Delsarte–Yudin and Cohn–Woo three-point bounds for 56 particles on the sphere S⁵ with the Riesz repulsion 1/√r

N = 56 classical particles lie on the unit sphere in ℝ⁶, and r is the chord between two. The energy E sums 1/√r over all 1540 pairs, and E₀ is its minimum.

Bounds are rounded outwards (lower ones down, upper ones up). The percentages that pairs and triples leave or close come from the printed bounds.

With t = x·y = 1 − r²/2, a pair has f(t) = 1/(2 − 2t)^(1/4). The zonal polynomials of S⁵ are P₁ = t, P₂ = (6t² − 1)/5, P₃ = (8t³ − 3t)/5, P₄ = (80t⁴ − 48t² + 3)/35, P₅ = (24t⁵ − 20t³ + 3t)/7, P₆ = (112t⁶ − 120t⁴ + 30t² − 1)/21, … By the addition theorem, each structure factor S_k = 1 + (1/28) Σ_pairs P_k(t) is a sum of squares. For h = Σ c_k P_k,
E = 1568 c₀ − 28 h(1) + Σ_pairs (f − h) + 28 Σ_(k≥1) c_k S_k,
so E₀ ≥ 1568 c₀ − 28 h(1) if h ≤ f and c₁, c₂, … ≥ 0.

Where should h touch f? The uniform moments are ⟨t^j⟩ = 0, 1/6, 0, 1/16, 0, 1/32, … If S₁ to S_m vanished, a particle's 55 partners would have Σ t^j = 56⟨t^j⟩ − 1 = −1, 25/3, −1, 5/2, −1, 3/4, … up to j = m. Rule m, the Gauss or Radau quadrature for these sums, puts w partners at each root t of a polynomial. As f's derivatives are nonnegative, its Hermite interpolant there is an h ≤ f. Each has c_k ≥ 0, and proves E₀ ≥ 28 Σ w f. The last column is the rule's own 1 + Σ w P_(m+1)(t), which no real configuration can make negative. All entries are calculated from the unrounded t and w.
m | polynomial | t (w) | f(t) | lower bound | S_(m+1)
1 | 55t + 1 | −0.018 (55) | 0.8371 | 1289.1 | −10
2 | (t + 1)(81t − 11) | −1 (7.46), 0.136 (47.54) | 0.7071, 0.8721 | 1308.6 | −10
3 | 147t² + 15t − 22 | −0.441 (25.19), 0.339 (29.81) | 0.7675, 0.9327 | 1319.80 | −2.6
4 | (t + 1)(88t² − 7t − 11) | −1 (1.61), −0.316 (28.82), 0.396 (24.57) | 0.7071, 0.7851, 0.9537 | 1321.512 | −1.6
5 | 232t³ + 120t² − 57t − 15 | −0.732 (6.1), −0.209 (27.28), 0.423 (21.62) | 0.7330, 0.8020, 0.9650 | 1321.980 | 1.7
At m = 6, the rule has a root outside (−1, 1). Rule 5 has S₇ = 3.1, S₈ = 0.18, S₉ = −0.35, S₁₀ = 1.5, S₁₁ = 1.3. Imposing S_k ≥ 0 up to k = 20 gives 1322.001.

For an explicit h of degree 5, round the nodes to −0.7, −0.7, −0.2, −0.2, 0.4, 0.4 (doubled where h is tangent). Calculated unrounded and shown to 6 decimals, f's divided differences are
order 0: 0.736428, 0.736428, 0.803428, 0.803428, 0.955443, 0.955443
order 1: 0.108298, 0.134001, 0.167381, 0.253357, 0.398101
order 2: 0.051405, 0.06676, 0.143294, 0.24124
order 3: 0.030709, 0.069576, 0.163243
order 4: 0.035334, 0.085152
order 5: 0.045289
h = 0.736428 + 0.108298(t + 0.7) + 0.051405(t + 0.7)² + 0.030709(t + 0.7)²(t + 0.2) + 0.035334(t + 0.7)²(t + 0.2)² + 0.045289(t + 0.7)²(t + 0.2)²(t − 0.4)
= 0.840772 + 0.209139t + 0.130721t² + 0.111067t³ + 0.098738t⁴ + 0.045289t⁵
= 0.86873 + 0.25928 P₁ + 0.158303 P₂ + 0.093005 P₃ + 0.043198 P₄ + 0.013209 P₅.
Here f − h = (t + 0.7)²(t + 0.2)²(t − 0.4)² f⁽⁶⁾(ξ)/720 ≥ 0, h(1) = 1.43573 and E₀ ≥ 1321.96.

Could real particles follow rule 5? Call its shells A, B, C. The polynomials ℓ_a = Σ ℓ_ak P_k that are 1 on shell a and 0 on the others are 0.1295 − 0.3552 P₁ + 1.377 P₂, 0.4333 − 0.9328 P₁ − 2.5179 P₂, 0.4372 + 1.288 P₁ + 1.141 P₂. Sums of their products would be uniform averages, so a pair in shell c, at t, would carry 56 Σ ℓ_ak ℓ_bk P_k(t)/n_k − ℓ_a(1)δ_bc − ℓ_b(1)δ_ac triangles with the other sides a and b, where n_k = 1, 6, 20 counts harmonics. The table uses the unrounded t and ℓ, and takes each triangle on one of its sides.
ab on c | Gram determinant | count
AA on A | −1.393 | 0.128
AB on A | −0.339 | −0.409
AC on A | 0.203 | 5.381
BB on A | 0.313 | 12.437
BC on A | 0.37 | 15.253
CC on A | −0.157 | 0.985
BB on B | 0.851 | 12.23
BC on B | 0.771 | 11.27
CC on B | 0.523 | 6.938
CC on C | 0.614 | 11.585
The count is negative for AB on A. The count is positive, although a negative determinant forbids the triangle, for AA on A and CC on A.

For three distinct particles x, y, z let u = x·y, v = x·z, p = y·z − uv and q = (1 − u²)(1 − v²). The zonal polynomials of the azimuths about x become Q₀ = 1, Q₁ = p, Q₂ = (5p² − q)/4, Q₃ = (7p³ − 3pq)/4, Q₄ = (21p⁴ − 14p²q + q²)/8, Q₅ = (33p⁵ − 30p³q + 5pq²)/8, … Averaged over triples, M_k[i, j] = 54⟨u^i v^j Q_k⟩ + ⟨u^(i+j) (1 − u²)^k⟩ is positive semidefinite, by the same addition theorem, and the Gram determinant requires q ≥ p². A semidefinite program adds this up to total degree D, and interval arithmetic verifies its bound.
D | moments | nearest shells t (w) with w > 0.06, uncertified | lower bound | seconds
10 | 66 | −0.78 (4), −0.46 (6.3), −0.17 (23.4), 0.43 (21.1), 0.56 (0.1) | 1322.011 | 0.5
12 | 101 | …, −0.54 (5.6), −0.19 (24.3), 0.13 (1.1), 0.42 (20.5), 0.54 (0.5) | 1322.034 | 0.5
14 | 146 | …, −0.57 (5.5), −0.29 (10.6), −0.13 (15.3), 0.33 (3.3), 0.44 (18) | 1322.054 | 4.4
16 | 203 | …, −0.42 (7.4), −0.2 (14.6), −0.06 (7.6), 0.41 (14.9), 0.48 (6) | 1322.078 | 20

The best of 1000 numerical descents has, numerically, 8 kinds of site, with t from −1 to 0.569. Its verified energy gives 1322.078 ≤ E₀ ≤ 1322.217. Random positions average 1342.97, so the correlation energy (the amount that the upper bound saves) is 20.75. Pairs alone leave 1.0% of the correlation energy. Triples close 4.6% of that at D = 10, 15.3% at D = 12, 24.5% at D = 14 and 35.6% at D = 16, leaving 0.67%.

At D = 14 the gain over pairs (uncertified) falls to 86% without M₀, 36% without M₁, 40% without M₂, 54% without M₃, 93% without M₄ and 94% without M₅. It stays above 95% without q ≥ p². These tests don't cover the other constraints. At D = 16, S₁ to S₉ are 0, 0.00057, 0, 0.0023, 0.027, 2.1, 2.2, 0.61, 0.19 in the relaxed optimum (where 0 means under 10⁻⁴) and 8.3×10⁻⁹, 0.00042, 0.0028, 0.027, 0.14, 2.0, 1.9, 0.85, 0.19 in the trial. On the trial, the certificate's slack comes from penalized triangles (33%), M₂ (16%), M₃ (15%), M₄ (14%), M₀ (7%), M₅ (6%), M₁ (6%) and smaller terms (3%). No pair's slack can exceed the gap, so interval bounds on it show that a ground state has every r ≥ 0.25.